Carrying a lower bound's operators from one geometry to the next: 6 electrons in 5 orbitals of diaminocarbene with the three bonds at N3 in one plane

Diaminocarbene (CH₄N₂, SMILES N[C]N, with its heavy atoms numbered from the left), with the three bonds at N3 in one plane. Bond lengths in Å: N1–C, C–N3 1.33; N3–H6 1.02. We keep 6 electrons in 5 localized RHF/6-31G* orbitals, and freeze the other 18. Filled in the mean field: 1 = σ(N3–H6), 2 = π(C–N3), 3 = π(N1–C). Empty: 4 = π*(N1–C–N3), 5 = σ*(N3–H6).

Let a_p and b_p remove an up and a down electron from orbital p, and E_pq = a_p†a_q + b_p†b_q. Then H = Σ h_pq E_pq + ½ Σ (pq|rs) (E_pq E_rs − δ_qr E_ps) is defined by these rounded integrals, with h_pq = h_qp and (pq|rs) = (qp|rs) = (rs|pq). Any others are set to zero. That can drop small repulsion integrals. With that and the rounding, this H is only a model of the active space. Energies are in millihartree.
h11 = −3037, h22 = −2544, h33 = −2000, h44 = −1759, h55 = −1979, h15 = −312, h23 = −32, h24 = −199, h34 = 35
(11|11) = 761, (11|22) = 521, (11|33) = 228, (11|44) = 319, (11|55) = 678, (22|22) = 595, (22|33) = 251, (22|44) = 395, (22|55) = 486, (33|33) = 595, (33|44) = 396, (33|55) = 221, (44|44) = 540, (44|55) = 309, (55|55) = 665
(12|12) = 41, (14|14) = 9, (15|15) = 170, (23|23) = 5, (24|24) = 70, (25|25) = 21, (34|34) = 70, (45|45) = 6
(11|15) = 54, (11|23) = −11, (11|24) = 101, (11|34) = −26, (22|15) = 127, (22|23) = −6, (22|24) = 92, (22|34) = −45, (33|15) = 14, (33|23) = −6, (33|24) = −45, (33|34) = 92, (44|15) = 59, (44|23) = 20, (44|24) = −53, (44|34) = −53, (55|15) = 18, (55|23) = −9, (55|24) = 90, (55|34) = −25
(12|13) = −3, (12|14) = 18, (12|25) = 24, (12|35) = −2, (12|45) = 12, (13|14) = −2, (13|25) = −2, (14|25) = 11, (14|45) = 6, (15|23) = −4, (15|24) = 39, (15|34) = −13, (23|24) = −14, (23|34) = −14, (24|34) = 8, (25|35) = −2, (25|45) = 10

E₀ is the lowest energy of this finite-basis H for 6 electrons with total spin 0. ⟨H⟩ is linear in the moments γ_pq = ⟨E_pq⟩ and Γ(pq|rs) = ⟨E_pq E_rs⟩ − δ_qr γ_ps, the spin-free one- and two-electron reduced density matrices (RDMs). As H is real, we can take the state to be real, with γ_pq = γ_qp and Γ(pq|rs) = Γ(rs|pq) = Γ(qp|sr). Minimizing ⟨H⟩ over all values of the moments that meet a chosen set of necessary conditions is a semidefinite program, and gives a lower bound (the variational 2-RDM method, or bootstrap).

Our operators are the excitations E_pq, the triplet excitations M_pq = √6 b_p†a_q, the singlet pairs S_pq = b_q a_p + b_p a_q, the triplet pairs T_pq = √6 a_q a_p, the hole pairs S† and T†, and c_p = √2 a_p and c†. The square roots only clear fractions. Averaging a state over all directions of its spin leaves γ and Γ unchanged, so we always do so, for trial states too. Then γ and Γ determine the averages of our operators' products, through ⟨a_p†a_q⟩ = γ_pq/2, ⟨a_p†b_r†b_s a_q⟩ = [2Γ(pq|rs) + Γ(ps|rq)]/6 and ⟨a_p†a_r†a_s a_q⟩ = [Γ(pq|rs) − Γ(ps|rq)]/6, and the same with a and b exchanged.

The N-representability conditions that we impose are:
- Sum rules, two for the number of electrons and one for the total spin: Σ γ_pp = 6, Σ_r Γ(pq|rr) = 5γ_pq and Σ_r Γ(pr|rq) = −γ_pq.
- The square O†O has ⟨O†O⟩ ≥ 0 for every real combination O of the operators in a chosen basis, so that their moment matrix ⟨A†B⟩ is positive semidefinite. It has a block for each type of operator, and the constant 1 counts as type E. Complete blocks give the P (S, T), Q (S†, T†) and G (E, M) conditions.

For a cubic operator O, the three-body terms cancel in the anticommutator {O†, O} = O†O + OO†, which we take as its square. So ⟨{O†, O}⟩ ≥ 0 is one more condition on the same moments (Erdahl). Cubic operators in the basis get blocks of their own, with entries ⟨{A†, B}⟩. The blocks Ec and Ma hold the products E_pq c_r (spin 1/2) and M_pq a_r (spin 3/2), and if complete they give the T2 condition. Sc and Ta hold S_pq c_r (spin 1/2) and T_pq a_r (spin 3/2), and give T1. Not all are independent, as S_pq c_r + S_qr c_p + S_rp c_q = 0.

This H is small enough to diagonalize, so we do that first. To make a trial state, we take the main kets of the exact lowest state, and optimize and round their amplitudes. This trial state, which we don't normalize, gives an upper bound. In its kets, pq creates the singlet pair a_p†b_q† + a_q†b_p†, and pp creates a_p†b_p†.
ψ = 1000|11 22 33⟩ − 87|22 33 55⟩ − 60|11 22 44⟩ − 59|11 33 44⟩ − 18|11 24 33⟩ − 15|11 22 34⟩ − 14|15 24 33⟩ − 12|11 33 55⟩ + 10|12 33 45⟩ + 8|15 22 34⟩ + 6|11 23 44⟩ + 6|33 44 55⟩ + 5|22 44 55⟩ − 4|15 33 44⟩ − 3|15 22 33⟩ + 3|15 22 44⟩ − 3|22 33 44⟩ − 2|11 23 55⟩
Its energy is U ≈ −9329.989, and its correlation energy, counted from its first ket, is 27. The orbitals hold 1.98, 1.99, 1.99, 0.02 and 0.02 electrons. By the gap we mean U minus the lower bound, and by a gain or loss a rise or fall of the lower bound. We also use E₀ to judge our progress and decide when to stop.

We start with every linear and quadratic operator in the basis. The bound is then −9330.799.

At each step we look for single operators or small groups that would rule out the current minimizer, and shortlist them, mainly by cheap estimates that use ψ. We try each candidate by solving again, and keep the one that raises the bound most per operator. Those that we show or work through are picked afterwards: the winner, and a sample that favours large gains and violations. Choices are made before rounding, and ties or very near ties are broken arbitrarily. Gains, losses and computed bounds follow from the rounded gaps, so a very small gain or loss shows as zero. Moments, matrix entries, weights and other diagnostics are each rounded from unrounded values, so they can disagree in the last digits, or show as zero when small. Numbers are computed in floating point unless they are called proved. Proved bounds are rounded outwards, and the windows between them come from the printed numbers, as do percentages. By the minimizer we mean the optimal moments, taken near their analytic centre if they aren't unique.

The dual solution is a certificate: it writes ⟨H⟩ as the bound plus nonnegative terms, such as weighted squares. A term's slack is its value in ψ, so the slacks add up to the gap and show where the bound, or ψ, falls short. In a tight certificate, an operator's square can therefore have a large weight only if the operator nearly annihilates ψ. A certificate's split into squares isn't unique, so squares that we quote in different places can come from different splits. If a square averages to −v at the minimizer, forcing it up to zero should raise the bound by about kv²/2, where k is its stiffness. A new operator often gains more than that, since it allows other squares too. One extra solve gives the stiffness of every square: 1/k = gᵀ(∇²Φ)⁻¹g, where g is the gradient of that average with respect to the independent moments, and Φ = −μ Σ log det is the interior-point solver's barrier, summed over the blocks and scalar inequalities, at the central path's point with μ = gap/200.

Step 1. The gap is 0.810. We try 22 candidates, and show 10.
Slack in each block or other part of the certificate, leaving out any that rounds to zero: E 0.48, M 0.06, S 0.07, S† 0.05, T† 0.15.
(a) The minimizer has γ44 = 0.0188 (0.0173 in ψ). For A = S44c2 and B = S33c2,
⟨{A†, A}⟩ = 8 − 4γ22 − 8γ44 + 4Γ(22|44) + 4Γ(44|44) = 0.0268
⟨{A†, B}⟩ = 4Γ(34|34) = −0.489, ⟨{B†, B}⟩ = 8 − 4γ22 − 8γ33 + 4Γ(22|33) + 4Γ(33|33) = 7.92
So O = A + 0.06B has ⟨{O†, O}⟩ = −0.0034, against 0.0017 in ψ.
Adding S33c2 and S44c2 would give the enlarged matrix the lowest eigenvalue −0.0033, whose eigenvector's square has stiffness 13000, which suggests a gain of 0.071. They gain 0.100, though neither helps alone.
(b) The minimizer has Γ(12|45) = −0.0116 (−0.0098 in ψ; coefficient 24 in ⟨H⟩, counting every term with this moment). For A = M22a4, B = M21a5 and C = M12a5,
⟨{A†, A}⟩ = 3γ22 − 3Γ(22|22) − Γ(22|44) − 2Γ(24|42) = −0.0003
⟨{A†, B}⟩ = Γ(12|54) − Γ(14|52) = 0, ⟨{B†, B}⟩ = 3γ22 − 2Γ(11|22) + Γ(11|55) − Γ(12|21) − Γ(15|51) − 2Γ(22|55) − Γ(25|52) = 0.002
⟨{A†, C}⟩ = −2Γ(12|45) − Γ(15|42) = 0.012, ⟨{B†, C}⟩ = −3Γ(12|12) = −0.010, ⟨{C†, C}⟩ = 3γ11 − 2Γ(11|22) − 2Γ(11|55) − Γ(12|21) − Γ(15|51) + Γ(22|55) − Γ(25|52) = 0.07
So O = A − 0.4B − 0.2C has ⟨{O†, O}⟩ = −0.0036, against 0.00037 in ψ.
Adding M12a5, M21a5 and M22a4 would give eigenvalue −0.0030 and stiffness 45000, so we expect 0.20. They gain 0.210, and separately they gain 0.000, 0.000 and 0.001.
(c) For A = M22a4,
⟨{A†, A}⟩ = 3γ22 − 3Γ(22|22) − Γ(22|44) − 2Γ(24|42) = −0.00030
So O = A has ⟨{O†, O}⟩ = −0.00030, against 0.0014 in ψ.
Adding M22a4 would give eigenvalue −0.00030 and stiffness 20000, so we expect 0.001. It gains 0.001.
Gains from other candidates: E21c1, E41c5 and E45c1 → 0.075; E25c1 → 0.000; E41c5 → 0.004; M12a5 and M22a4 → 0.066; M41a5 → 0.068; S25c1 → 0.027; S33c2, S44c2 and S55c2 → 0.145.
We keep M12a5, M21a5 and M22a4. Since M12a5 puts an electron into the nearly full σ(N3–H6), and its adjoint puts an electron into the nearly full π(C–N3), both nearly annihilate ψ, and its square averages to only 0.067 there. The new certificate has M12a5 in the square of M22a4 − 0.68 M21a5 − 0.26 M12a5, with weight 82, and its cross terms with M12a5 supply 43 of the coefficient 78 of Γ(15|42) in ⟨H⟩.

Step 2. The gap is 0.600. We try 29 candidates, and show 8.
Terms with most slack, taking at most one from each block: the square of E15 − 0.71 E24 − 0.6 E11 + 0.94 + … with weight 167 has 0.10; the square of M32 + 0.85 M23 − 0.66 M11 − 0.56 M22 + … with weight 18 has 0.07; the square of M22a4 − 0.68 M21a5 − 0.26 M12a5 with weight 82 has 0.05.
(a) The minimizer has Γ(44|55) = 0.009 (0.002 in ψ). For A = E41c5,
⟨{A†, A}⟩ = 2γ44 + Γ(11|55) + 2Γ(14|41) − Γ(44|55) = −0.00056
So O = A has ⟨{O†, O}⟩ = −0.00056, against 0.0010 in ψ.
Adding E41c5 would give eigenvalue −0.00056 and stiffness 6300, so we expect 0.001. It gains 0.001.
(b) The minimizer has Γ(44|55) = 0.009 (0.002 in ψ). For A = M41a5,
⟨{A†, A}⟩ = 3γ44 − 2Γ(11|44) + Γ(11|55) − Γ(14|41) − Γ(15|51) − 2Γ(44|55) − Γ(45|54) = −0.0033
So O = A has ⟨{O†, O}⟩ = −0.0033, against 0.00095 in ψ.
Adding M41a5 would give eigenvalue −0.0035 and stiffness 23000, so we expect 0.14. It gains 0.121.
(c) The minimizer has Γ(12|45) = −0.0118 (−0.0098 in ψ; coefficient 24 in ⟨H⟩). For A = M22a4, B = M21a5, C = M12a5 and D = M32a4,
⟨{A†, A}⟩ = 3γ22 − 3Γ(22|22) − Γ(22|44) − 2Γ(24|42) = 0.00302
⟨{A†, B}⟩ = Γ(12|54) − Γ(14|52) = −0.00020, ⟨{B†, B}⟩ = 3γ22 − 2Γ(11|22) + Γ(11|55) − Γ(12|21) − Γ(15|51) − 2Γ(22|55) − Γ(25|52) = 0.00272
⟨{A†, C}⟩ = −2Γ(12|45) − Γ(15|42) = 0.01199, ⟨{B†, C}⟩ = −3Γ(12|12) = −0.00780, ⟨{C†, C}⟩ = 3γ11 − 2Γ(11|22) − 2Γ(11|55) − Γ(12|21) − Γ(15|51) + Γ(22|55) − Γ(25|52) = 0.0656
⟨{A†, D}⟩ = 3γ23 − 3Γ(22|23) − 2Γ(23|44) − Γ(24|43) = 0.00286, ⟨{B†, D}⟩ = 0, ⟨{C†, D}⟩ = −2Γ(13|45) − Γ(15|43) = 0.0023, ⟨{D†, D}⟩ = 3γ33 − 2Γ(22|33) + Γ(22|44) − Γ(23|32) − Γ(24|42) − 2Γ(33|44) − Γ(34|43) = 0.020
So O = A − 0.6B − 0.25C − 0.1D has ⟨{O†, O}⟩ = −0.00025, against 0.00035 in ψ.
Adding M32a4 would give eigenvalue −0.00017 and stiffness 440000, so we expect 0.006. It gains 0.013.
Gains from other candidates: M11a2, M31a5 and M41a5 → 0.158; M11a4 → 0.004; M54a5 → 0.052; S25c1 → 0.027; S33c2 and S44c2 → 0.061.
We keep M41a5, which takes two electrons from σ(N3–H6) and σ*(N3–H6) and puts one into π*(N1–C–N3). Since M41a5 takes an electron from the nearly empty σ*(N3–H6), and its adjoint puts an electron into the nearly full σ(N3–H6), both nearly annihilate ψ, and its square averages to only 0.0009 there. The new certificate has M41a5 in the square of M41a5 − 0.49 M21a5 + 0.32 M22a4 − 0.1 M12a5, with weight 50, and its cross terms with M41a5 supply 98 of the coefficient 202 of Γ(11|24) in ⟨H⟩.

In tables, O combines the new operators, and perhaps some already in the basis, so that its square has a negative average at the minimizer.

Steps 3 and 4, showing only what we keep:
step | gap | add | O | ⟨{O†, O}⟩ | in ψ | gain
3 | 0.479 | M13a5 | M22a4 − 0.9 M21a5 − 0.3 M12a5 + 0.1 M13a5 | −0.00069 | 0.00094 | 0.026
4 | 0.453 | M11a5, M21a4 | M11a5 − 0.2 M21a4 | −0.0019 | 0.00037 | 0.052

With 7 operators added, the gap is 0.401. We stop here, because the gap is small enough. Complete blocks would leave 0.025. We try removing each cubic operator in turn, but drop none.

The sum-of-squares certificate for the conditions that we chose, rounded to rational numbers and verified in exact arithmetic, proves E₀ ≥ −9330.390. These are some of its main squares:
weight | operator | slack
537 | E15 + 0.17 E22 + 0.09 E51 − 0.37 + … | 0.083
198 | S33† + 0.28 S34† + 0.11 S23† + 0.06 S44† + … | 0.001
119 | S11† + 0.3 S22† + 0.09 S55† − 0.07 S23† + … | 0.011
79 | M22a4 − 0.79 M21a5 + 0.31 M41a5 − 0.26 M12a5 + … | 0.049
To see why E15 and E51 go together, note that E15|22 33 55⟩ = E51|11 22 33⟩. These kets have amplitudes −87 and 1000 in ψ, so they cancel in E15 + 0.087 E51. Its square averages to 0.0035 in ψ, against 0.018 for E15 alone.
Note that S33†|11 22 44⟩ = S44†|11 22 33⟩. These kets have amplitudes −60 and 1000 in ψ, so they cancel in S33† + 0.06 S44†. Its square averages to 0.00006 in ψ, against 0.014 for S33† alone.
Note that S11†|22 33 55⟩ = S55†|11 22 33⟩. These kets have amplitudes −87 and 1000 in ψ, so they cancel in S11† + 0.087 S55†. Its square averages to 0.00007 in ψ, against 0.030 for S11† alone.

With the trial state, we have proved −9330.390 ≤ E₀ ≤ −9329.988, a window of 0.402, or 1.5% of ψ's correlation energy. Our earlier diagonalization gave E₀ ≈ −9330.009, so the lower bound is off by 0.381 and the upper by 0.021.

The next geometry: 6 electrons in 5 orbitals of diaminocarbene with the three bonds at N3 each 8° out of plane. The orbitals are now 1 = σ(N3–H6), 2 = p(N3), 3 = π(N1–C), 4 = π*(N1–C), 5 = σ*(N3–H6). We number each geometry's orbitals to match the last as well as we can, by their names, integrals and mean-field density, and carry each operator over by those numbers. H now has these integrals:
h11 = −3030, h22 = −2566, h33 = −1999, h44 = −1756, h55 = −1981, h12 = 66, h13 = 2, h14 = −18, h15 = −311, h23 = −33, h24 = −196, h25 = 28, h34 = 34, h45 = 12
(11|11) = 759, (11|22) = 519, (11|33) = 230, (11|44) = 318, (11|55) = 677, (22|22) = 611, (22|33) = 249, (22|44) = 391, (22|55) = 488, (33|33) = 594, (33|44) = 397, (33|55) = 222, (44|44) = 541, (44|55) = 308, (55|55) = 664
(12|12) = 39, (14|14) = 9, (15|15) = 170, (23|23) = 5, (24|24) = 68, (25|25) = 22, (34|34) = 71, (45|45) = 6
(11|12) = −11, (11|13) = −5, (11|14) = 17, (11|15) = 52, (11|23) = −9, (11|24) = 95, (11|25) = −13, (11|34) = −26, (11|45) = 3, (22|12) = −18, (22|15) = 128, (22|23) = −6, (22|24) = 96, (22|25) = −8, (22|34) = −45, (33|12) = 3, (33|14) = −4, (33|15) = 13, (33|23) = −6, (33|24) = −44, (33|34) = 92, (44|12) = 5, (44|13) = 3, (44|14) = −7, (44|15) = 58, (44|23) = 20, (44|24) = −52, (44|25) = 4, (44|34) = −53, (44|45) = 2, (55|12) = −9, (55|13) = −4, (55|14) = 14, (55|15) = 18, (55|23) = −8, (55|24) = 86, (55|25) = −11, (55|34) = −25, (55|45) = 2
(12|13) = −2, (12|14) = 16, (12|15) = −5, (12|23) = 2, (12|24) = −10, (12|25) = 24, (12|34) = −2, (12|35) = −2, (12|45) = 11, (13|14) = −2, (14|24) = 3, (14|25) = 10, (14|45) = 5, (15|23) = −4, (15|24) = 37, (15|34) = −13, (15|35) = −2, (15|45) = 6, (23|24) = −13, (23|34) = −14, (24|25) = −6, (24|34) = 8, (25|35) = −2, (25|45) = 10

As before, we first diagonalize H and make a trial state:
ψ = 1000|11 22 33⟩ − 88|22 33 55⟩ − 61|11 22 44⟩ − 56|11 33 44⟩ − 16|11 24 33⟩ − 14|15 24 33⟩ − 13|11 22 34⟩ − 13|11 33 55⟩ + 9|12 33 45⟩ + 8|15 22 34⟩ + 7|11 23 44⟩ + 5|11 33 45⟩ + 5|22 44 55⟩ + 5|33 44 55⟩ + 4|12 33 44⟩ − 4|15 33 44⟩ + 3|11 25 33⟩ + 3|15 22 44⟩ − 3|22 33 44⟩ − 2|11 23 55⟩ + 2|12 33 55⟩ − 2|15 22 33⟩ − |13 22 55⟩ − |14 33 55⟩ + |22 34 55⟩
Its energy is U ≈ −9348.617, and its correlation energy, counted from its first ket, is 27. The orbitals hold 1.98, 1.99, 1.99, 0.02 and 0.02 electrons.

With the same 7 cubic operators, the bound is −9349.068 and the gap is 0.451. This is what removing some of them would lose, for the last H and for this one:
operator | loss before | loss now
M11a5 | 0.052 | 0.066
M12a5 | 0.277 | 0.285
M13a5 | 0.036 | 0.039
M21a4 | 0.052 | 0.032
M21a5 | 0.239 | 0.245
M22a4 | 0.267 | 0.275
M41a5 | 0.141 | 0.127

Step 1. The gap is 0.451. We try 46 candidates, and show 12.
Terms with most slack: the square of M22a4 + 0.82 M41a5 − 0.8 M21a5 − 0.36 M11a5 + … with weight 52 has 0.08; the square of E15 + 0.17 E22 + 0.09 E51 − 0.35 + … with weight 517 has 0.08; the square of S22† + 0.45 S24† − 0.17 S34† − 0.14 S33† + … with weight 83 has 0.029.
(a) The minimizer has Γ(44|55) = 0.008 (0.002 in ψ). For A = M41a5 and B = M52a5,
⟨{A†, A}⟩ = 3γ44 − 2Γ(11|44) + Γ(11|55) − Γ(14|41) − Γ(15|51) − 2Γ(44|55) − Γ(45|54) = 0.0001
⟨{A†, B}⟩ = −2Γ(12|54) − Γ(14|52) = 0.0039, ⟨{B†, B}⟩ = 3γ55 − Γ(22|55) − 2Γ(25|52) − 3Γ(55|55) = 0.008
So O = A − 0.4B has ⟨{O†, O}⟩ = −0.0017, against 0.00073 in ψ.
Adding M52a5 would give eigenvalue −0.0017 and stiffness 6600, so we expect 0.010. It gains 0.011.
(b) The minimizer has Γ(44|55) = 0.008 (0.002 in ψ). For A = M41a5 and B = M11a2,
⟨{A†, A}⟩ = 3γ44 − 2Γ(11|44) + Γ(11|55) − Γ(14|41) − Γ(15|51) − 2Γ(44|55) − Γ(45|54) = 0.0001
⟨{A†, B}⟩ = −Γ(12|54) − 2Γ(14|52) = 0.0036, ⟨{B†, B}⟩ = 3γ11 − 3Γ(11|11) − Γ(11|22) − 2Γ(12|21) = 0.004
So O = A − 0.6B has ⟨{O†, O}⟩ = −0.0028, against 0.00074 in ψ.
Adding M11a2 would give eigenvalue −0.0024 and stiffness 5600, so we expect 0.016. It gains 0.013.
(c) The minimizer has Γ(44|55) = 0.008 (0.002 in ψ) and Γ(11|24) = −0.0618 (−0.0585 in ψ; coefficient 190 in ⟨H⟩). For A = M41a5, B = M22a5, C = M21a5 and D = M21a4,
⟨{A†, A}⟩ = 3γ44 − 2Γ(11|44) + Γ(11|55) − Γ(14|41) − Γ(15|51) − 2Γ(44|55) − Γ(45|54) = 0.00012
⟨{A†, B}⟩ = −2Γ(12|24) − Γ(14|22) = −0.00022, ⟨{B†, B}⟩ = 3γ22 − 3Γ(22|22) − Γ(22|55) − 2Γ(25|52) = 0.0086
⟨{A†, C}⟩ = 3γ24 − 2Γ(11|24) − Γ(12|41) − 2Γ(24|55) − Γ(25|54) = 0.00023, ⟨{B†, C}⟩ = −3Γ(12|22) + Γ(12|55) − Γ(15|52) = −0.00045, ⟨{C†, C}⟩ = 3γ22 − 2Γ(11|22) + Γ(11|55) − Γ(12|21) − Γ(15|51) − 2Γ(22|55) − Γ(25|52) = 0.0030
⟨{A†, D}⟩ = −3Γ(24|54) = 0.00221, ⟨{B†, D}⟩ = Γ(12|45) − Γ(15|42) = −0.0201, ⟨{C†, D}⟩ = Γ(11|45) − Γ(14|51) − 2Γ(22|45) − Γ(24|52) = −0.0025, ⟨{D†, D}⟩ = 3γ22 − 2Γ(11|22) + Γ(11|44) − Γ(12|21) − Γ(14|41) − 2Γ(22|44) − Γ(24|42) = 0.0603
So O = A − 0.4B − 0.3C − 0.2D has ⟨{O†, O}⟩ = −0.00029, against 0.0018 in ψ.
Adding M22a5 would give eigenvalue −0.00087 and stiffness 30000, so we expect 0.011. It gains 0.031.
Gains from other candidates: M11a3 → 0.006; M13a4 → 0.003; M24a5 → 0.027; M31a4 → 0.006; M32a4 → 0.029; M41a3 → 0.007; M41a4 → 0.020; M42a3 → 0.029; M53a5 → 0.005.
We keep M22a5, which takes two electrons from p(N3) and σ*(N3–H6) and puts one into p(N3).

Step 2. The gap is 0.420. We try 47 candidates, and show 9.
Slack by part: E 0.141, M 0.044, S 0.036, S† 0.045, T† 0.027, Ma 0.127.
add | lowest eigenvector of the enlarged matrix | eigenvalue −v | eigenvector's square in ψ | k | kv²/2 | gain
E41c5 | E41c5 | −0.00063 | 0.0013 | 5900 | 0.001 | 0.001
M11a2 | 0.8 M41a5 − 0.5 M11a2 − 0.2 M21a5 + 0.2 M22a4 + … | −0.0018 | 0.00054 | 6500 | 0.011 | 0.015
M11a3 | 0.9 M41a5 − 0.2 M21a5 + 0.2 M11a3 + 0.1 M22a4 + … | −0.00019 | 0.0012 | 160000 | 0.003 | 0.005
M23a5, M31a4, M32a5 | 0.6 M22a5 − 0.5 M23a5 − 0.4 M32a5 + 0.3 M21a5 + … | −0.0015 | 0.0016 | 8800 | 0.010 | 0.014
M32a4 | 0.8 M22a4 − 0.5 M21a5 − 0.2 M12a5 − 0.1 M32a4 + … | −0.00042 | 0.00031 | 170000 | 0.015 | 0.027
M33a5 | 0.8 M11a5 − 0.4 M22a4 + 0.3 M33a5 + 0.2 M21a5 + … | −0.00049 | 0.00046 | 33000 | 0.004 | 0.009
M42a3 | 0.8 M22a4 − 0.5 M21a5 − 0.2 M12a5 − 0.008 M42a3 + … | −0.00034 | 0.00028 | 290000 | 0.017 | 0.027
M54a5 | 0.8 M54a5 + 0.3 M11a5 − 0.3 M41a5 − 0.3 M21a5 + … | −0.0015 | 0.00022 | 9700 | 0.011 | 0.015
S22c3, S44c3 | S44c3 + 0.06 S22c3 | −0.00062 | 0.0010 | 15000 | 0.003 | 0.003
We keep M32a4, which takes two electrons from p(N3) and π*(N1–C) and puts one into π(N1–C). The new certificate has M32a4 in the square of M22a4 − 0.75 M21a5 + 0.32 M41a5 − 0.08 M32a4 + …, with weight 84, and its cross terms with M32a4 supply 28 of the coefficient 40 of Γ(23|44) in ⟨H⟩.

With 2 operators added, the gap is 0.393. We stop here, because the gap is small enough. Complete blocks would leave 0.023. We try removing each cubic operator in turn, but drop none.

The sum-of-squares certificate for the conditions that we chose, rounded to rational numbers and verified in exact arithmetic, proves E₀ ≥ −9349.010. These are some of its main squares:
weight | operator | slack
535 | E15 + 0.17 E22 + 0.09 E51 − 0.41 + … | 0.079
188 | S33† + 0.33 S34† + 0.12 S23† + 0.07 S22† + … | 0.003
108 | S11† + 0.32 S22† + 0.09 S55† − 0.06 S23† + … | 0.007
84 | M22a4 − 0.75 M21a5 + 0.33 M41a5 − 0.25 M12a5 + … | 0.035
Note that S11†|22 33 55⟩ = S55†|11 22 33⟩. These kets have amplitudes −88 and 1000 in ψ, so they cancel in S11† + 0.088 S55†. Its square averages to 0.00006 in ψ, against 0.031 for S11† alone.

With the trial state, we have proved −9349.010 ≤ E₀ ≤ −9348.617, a window of 0.393, or 1.5% of ψ's correlation energy. Our earlier diagonalization gave E₀ ≈ −9348.636, so the lower bound is off by 0.374 and the upper by 0.019.

The next geometry: 6 electrons in 5 orbitals of diaminocarbene with the three bonds at N3 each 32° out of plane. The orbitals are now 1 = σ(N3–H6), 2 = sp(N3), 3 = π(N1–C), 4 = π*(N1–C), 5 = σ*(N3–H6). H now has these integrals:
h11 = −2990, h22 = −2708, h33 = −2011, h44 = −1753, h55 = −2027, h12 = −145, h13 = 3, h14 = −56, h15 = −285, h23 = 35, h24 = 139, h25 = −74, h34 = 34, h35 = 18, h45 = 3
(11|11) = 735, (11|22) = 507, (11|33) = 248, (11|44) = 325, (11|55) = 664, (22|22) = 701, (22|33) = 232, (22|44) = 348, (22|55) = 497, (33|33) = 585, (33|44) = 409, (33|55) = 242, (44|44) = 548, (44|55) = 312, (55|55) = 655
(12|12) = 35, (14|14) = 10, (15|15) = 171, (24|24) = 44, (25|25) = 36, (34|34) = 79, (45|45) = 6
(11|12) = 32, (11|13) = −14, (11|14) = 42, (11|15) = 32, (11|24) = −47, (11|25) = 42, (11|34) = −29, (11|35) = −7, (22|12) = 27, (22|13) = −6, (22|14) = 13, (22|15) = 140, (22|23) = 9, (22|24) = −104, (22|34) = −39, (22|35) = −8, (22|45) = 14, (33|12) = −7, (33|14) = −13, (33|23) = 7, (33|24) = 35, (33|34) = 92, (33|35) = 9, (33|45) = 4, (44|12) = −16, (44|13) = 8, (44|14) = −21, (44|15) = 40, (44|23) = −15, (44|24) = 44, (44|25) = −9, (44|34) = −54, (55|12) = 20, (55|13) = −11, (55|14) = 37, (55|15) = 8, (55|24) = −51, (55|25) = 32, (55|34) = −26, (55|35) = −7
(12|15) = 16, (12|24) = −11, (12|25) = 30, (12|34) = 4, (12|45) = −5, (13|24) = 4, (14|24) = −9, (14|34) = 4, (15|24) = −30, (15|34) = −12, (15|35) = −5, (15|45) = 19, (23|24) = −8, (23|34) = 12, (24|34) = −6, (24|45) = −5, (25|34) = 4, (25|45) = −7, (34|35) = 4

As before, we first diagonalize H and make a trial state:
ψ = 1000|11 22 33⟩ − 94|22 33 55⟩ − 73|11 22 44⟩ − 29|11 33 44⟩ − 20|11 33 55⟩ − 18|11 22 34⟩ + 18|15 24 33⟩ + 9|11 24 33⟩ + 8|11 25 33⟩ − 8|12 33 44⟩ + 8|15 22 34⟩ − 7|12 33 55⟩ + 7|22 44 55⟩ + 6|11 22 35⟩ − 5|11 23 44⟩ − 5|13 22 55⟩ − 5|22 33 44⟩ − 4|11 25 34⟩ + 4|14 22 33⟩ + 4|15 22 44⟩ + 3|13 22 44⟩ − 3|15 33 44⟩ + 3|33 44 55⟩ − 2|11 25 44⟩ + 2|11 44 55⟩ + 2|22 34 55⟩ + |11 23 55⟩ − |11 33 45⟩ + |11 34 55⟩ − |14 22 55⟩ + |14 25 33⟩
Its energy is U ≈ −9545.812, and its correlation energy, counted from its first ket, is 27. The orbitals hold 1.98, 2.00, 1.99, 0.02 and 0.02 electrons, each rounded separately.

With the same 9 cubic operators, the bound is −9546.494 and the gap is 0.682. This is what removing some of them would lose, for the last H and for this one:
operator | loss before | loss now
M11a5 | 0.077 | 0.026
M12a5 | 0.308 | 0.061
M13a5 | 0.030 | 0.001
M21a4 | 0.049 | 0.052
M21a5 | 0.277 | 0.110
M22a4 | 0.299 | 0.035
M22a5 | 0.029 | 0.110
M32a4 | 0.027 | 0.002
M41a5 | 0.160 | 0.069

Step 1. The gap is 0.682. We try 46 candidates, and show 11.
Slack by part: E 0.20, M 0.19, S 0.05, S† 0.14, T† 0.02, Ma 0.08.
Terms with most slack: the square of M23 + 0.76 M11 + 0.76 M55 + 0.51 M32 + … with weight 15 has 0.12; the square of E15 − 0.19 E33 − 0.17 E21 + 0.63 + … with weight 435 has 0.10; the square of M22a5 − 0.96 M21a5 − 0.7 M41a5 − 0.66 M22a4 + … with weight 32 has 0.08.
(a) The minimizer has Γ(44|55) = 0.009 (0.002 in ψ) and Γ(11|14) = 0.0062 (0.0078 in ψ; coefficient 84 in ⟨H⟩). For A = M41a5, B = M11a2 and C = M11a5,
⟨{A†, A}⟩ = 3γ44 − 2Γ(11|44) + Γ(11|55) − Γ(14|41) − Γ(15|51) − 2Γ(44|55) − Γ(45|54) = 0.0017
⟨{A†, B}⟩ = −Γ(12|54) − 2Γ(14|52) = −0.0036, ⟨{B†, B}⟩ = 3γ11 − 3Γ(11|11) − Γ(11|22) − 2Γ(12|21) = 0.0051
⟨{A†, C}⟩ = 3γ14 − 3Γ(11|14) − 2Γ(14|55) − Γ(15|54) = 0.0009, ⟨{B†, C}⟩ = −Γ(11|25) − 2Γ(12|51) = 0.0003, ⟨{C†, C}⟩ = 3γ11 − 3Γ(11|11) − Γ(11|55) − 2Γ(15|51) = 0.0012
So O = A + 0.6B − 0.5C has ⟨{O†, O}⟩ = −0.0016, against 0.0026 in ψ.
Adding M11a2 would give eigenvalue −0.0013 and stiffness 28000, so we expect 0.024. It gains 0.030.
(b) The minimizer has Γ(44|55) = 0.009 (0.002 in ψ) and Γ(11|14) = 0.0062 (0.0078 in ψ; coefficient 84 in ⟨H⟩). For A = M41a5, B = M11a5 and C = M52a5,
⟨{A†, A}⟩ = 3γ44 − 2Γ(11|44) + Γ(11|55) − Γ(14|41) − Γ(15|51) − 2Γ(44|55) − Γ(45|54) = 0.0017
⟨{A†, B}⟩ = 3γ14 − 3Γ(11|14) − 2Γ(14|55) − Γ(15|54) = 0.00093, ⟨{B†, B}⟩ = 3γ11 − 3Γ(11|11) − Γ(11|55) − 2Γ(15|51) = 0.0012
⟨{A†, C}⟩ = −2Γ(12|54) − Γ(14|52) = −0.0034, ⟨{B†, C}⟩ = −Γ(11|25) − 2Γ(12|51) = 0.0003, ⟨{C†, C}⟩ = 3γ55 − Γ(22|55) − 2Γ(25|52) − 3Γ(55|55) = 0.0068
So O = A − 0.6B + 0.5C has ⟨{O†, O}⟩ = −0.00086, against 0.0029 in ψ.
Adding M52a5 would give eigenvalue −0.0011 and stiffness 31000, so we expect 0.019. It gains 0.028.
(c) The minimizer has γ44 = 0.0158 (0.0151 in ψ) and Γ(33|44) = 0.0074 (0.0079 in ψ). For A = S44c3 and B = S22c3,
⟨{A†, A}⟩ = 8 − 4γ33 − 8γ44 + 4Γ(33|44) + 4Γ(44|44) = 0.00742
⟨{A†, B}⟩ = 4Γ(24|24) = −0.253, ⟨{B†, B}⟩ = 8 − 8γ22 − 4γ33 + 4Γ(22|22) + 4Γ(22|33) = 7.93
So O = A + 0.03B has ⟨{O†, O}⟩ = −0.00062, against 0.0021 in ψ.
Adding S22c3 and S44c3 would give eigenvalue −0.00062 and stiffness 16000, so we expect 0.003. They gain 0.003, though neither helps alone.
Gains from other candidates: M11a3 → 0.001; M12a4 → 0.021; M21a2 → 0.009; M23a4 → 0.010; M31a3 → 0.001; M33a5 → 0.018; M42a4 → 0.002; M51a4 → 0.019.
We keep M11a2, which takes two electrons from σ(N3–H6) and sp(N3) and puts one into σ(N3–H6).

Step 2. The gap is 0.652. We try 47 candidates, and show 9.
(a) The minimizer has Γ(12|44) = 0.0026 (0.0013 in ψ; coefficient −32 in ⟨H⟩) and Γ(12|12) = 0.0050 (0.0040 in ψ; coefficient 35 in ⟨H⟩). For A = M22a4, B = M12a4, C = M22a5 and D = M21a4,
⟨{A†, A}⟩ = 3γ22 − 3Γ(22|22) − Γ(22|44) − 2Γ(24|42) = 0.0006
⟨{A†, B}⟩ = 3γ12 − 3Γ(12|22) − 2Γ(12|44) − Γ(14|42) = −0.00196, ⟨{B†, B}⟩ = 3γ11 − 2Γ(11|22) − 2Γ(11|44) − Γ(12|21) − Γ(14|41) + Γ(22|44) − Γ(24|42) = 0.0083
⟨{A†, C}⟩ = −Γ(22|45) − 2Γ(24|52) = −0.0003, ⟨{B†, C}⟩ = −2Γ(12|54) − Γ(14|52) = −0.0020, ⟨{C†, C}⟩ = 3γ22 − 3Γ(22|22) − Γ(22|55) − 2Γ(25|52) = 0.0047
⟨{A†, D}⟩ = −3Γ(12|22) + Γ(12|44) − Γ(14|42) = −0.0015, ⟨{B†, D}⟩ = −3Γ(12|12) = −0.0149, ⟨{C†, D}⟩ = Γ(12|45) − Γ(15|42) = 0.0133, ⟨{D†, D}⟩ = 3γ22 − 2Γ(11|22) + Γ(11|44) − Γ(12|21) − Γ(14|41) − 2Γ(22|44) − Γ(24|42) = 0.054
So O = A + 0.6B − 0.4C + 0.3D has ⟨{O†, O}⟩ = −0.0014, against 0.0016 in ψ.
Adding M12a4 would give eigenvalue −0.0011 and stiffness 32000, so we expect 0.019. It gains 0.038.
(b) The minimizer has γ44 = 0.0158 (0.0151 in ψ) and Γ(33|44) = 0.0074 (0.0079 in ψ). For A = S44c3 and B = S22c3,
⟨{A†, A}⟩ = 8 − 4γ33 − 8γ44 + 4Γ(33|44) + 4Γ(44|44) = 0.00770
⟨{A†, B}⟩ = 4Γ(24|24) = −0.2528, ⟨{B†, B}⟩ = 8 − 8γ22 − 4γ33 + 4Γ(22|22) + 4Γ(22|33) = 7.93
So O = A + 0.03B has ⟨{O†, O}⟩ = −0.00033, against 0.0021 in ψ.
Adding S22c3 and S44c3 would give eigenvalue −0.00036 and stiffness 16000, so we expect 0.001. They gain 0.002.
Gains from other candidates: M23a4 → 0.014; M24a5 → 0.027; M31a5 → 0.002; M33a5 → 0.014; M42a3 → 0.012; M51a2 → 0.009; M51a5 → 0.010.
We keep M12a4, which takes two electrons from sp(N3) and π*(N1–C) and puts one into σ(N3–H6).

Step 3. The gap is 0.614. We try 46 candidates, and show 7.
add | eigenvector | −v | in ψ | k | kv²/2 | gain
M11a3 | 0.6 M21a5 + 0.4 M11a5 − 0.4 M41a5 − 0.4 M11a3 + … | −0.00062 | 0.0010 | 16000 | 0.003 | 0.006
M23a5, M31a5, M32a5 | 0.7 M31a5 − 0.4 M32a5 − 0.3 M23a5 − 0.2 M22a4 + … | −0.0021 | 0.0015 | 12000 | 0.026 | 0.034
M24a5 | 0.7 M22a4 − 0.4 M22a5 − 0.3 M41a5 − 0.016 M24a5 + … | −0.0013 | 0.00061 | 78000 | 0.066 | 0.060
M31a2 | 0.7 M41a5 − 0.4 M22a5 + 0.3 M11a2 + 0.1 M31a2 + … | −0.00034 | 0.0013 | 120000 | 0.007 | 0.014
M33a5 | 0.6 M41a5 − 0.5 M11a5 − 0.4 M22a5 − 0.3 M33a5 + … | −0.00038 | 0.00082 | 60000 | 0.004 | 0.009
M41a3 | 0.7 M41a5 − 0.5 M11a5 + 0.4 M11a2 − 0.005 M41a3 + … | −0.00013 | 0.0011 | 220000 | 0.002 | 0.005
S22c3, S44c3 | S44c3 + 0.03 S22c3 | −0.00026 | 0.0022 | 16000 | 0.001 | 0.001
We keep M24a5, which takes two electrons from π*(N1–C) and σ*(N3–H6) and puts one into sp(N3).

Steps 4 to 7, showing only what we keep:
step | gap | add | O | ⟨{O†, O}⟩ | in ψ | gain
4 | 0.554 | M21a3, M31a2 | M41a5 + 0.5 M11a2 + 0.3 M21a3 + 0.3 M31a2 + 0.01 M24a5 | −0.0010 | 0.0031 | 0.046
5 | 0.508 | M12a3 | (no short one found with round coefficients and a sizeable violation) | – | – | 0.019
6 | 0.489 | M51a4 | (no short one found with round coefficients and a sizeable violation) | – | – | 0.017
7 | 0.472 | M22a3, M23a4, M32a3 | M22a3 − M23a4 − 0.9 M32a3 + 0.2 M31a2 | −0.0025 | 0.0020 | 0.054

With 10 operators added, the gap is 0.418. We stop here, because the gap is small enough. Complete blocks would leave 0.022. We try removing each cubic operator in turn, and drop M13a5, which adds little. The gap is then 0.424.

The sum-of-squares certificate for the conditions that we chose, rounded to rational numbers and verified in exact arithmetic, proves E₀ ≥ −9546.236. These are some of its main squares:
weight | operator | slack
487 | E15 − 0.2 E33 − 0.13 E24 + 0.64 + … | 0.084
58 | M22a4 − 0.69 M22a5 + 0.28 M21a4 + 0.27 M12a4 + … | 0.028
40 | M41a5 − 0.69 M22a5 − 0.52 M11a5 + 0.42 M21a5 + … | 0.065
34 | M23a4 − 0.64 M22a3 + 0.59 M32a3 − 0.25 M22a5 + … | 0.035

With the trial state, we have proved −9546.236 ≤ E₀ ≤ −9545.812, a window of 0.424, or 1.6% of ψ's correlation energy. Our earlier diagonalization gave E₀ ≈ −9545.832, so the lower bound is off by 0.404 and the upper by 0.020.

Here is a summary, with the gap that each H has if we give it the final basis, or complete blocks:
angle out of plane at N3 in degrees | gap at first | added | dropped | kept | gap then | with the final basis | with complete blocks
0 | 0.810 | 7 | 0 | 7 | 0.401 | 0.339 | 0.025
8 | 0.451 | 2 | 0 | 9 | 0.393 | 0.338 | 0.023
32 | 0.682 | 10 | 1 | 18 | 0.424 | 0.424 | 0.022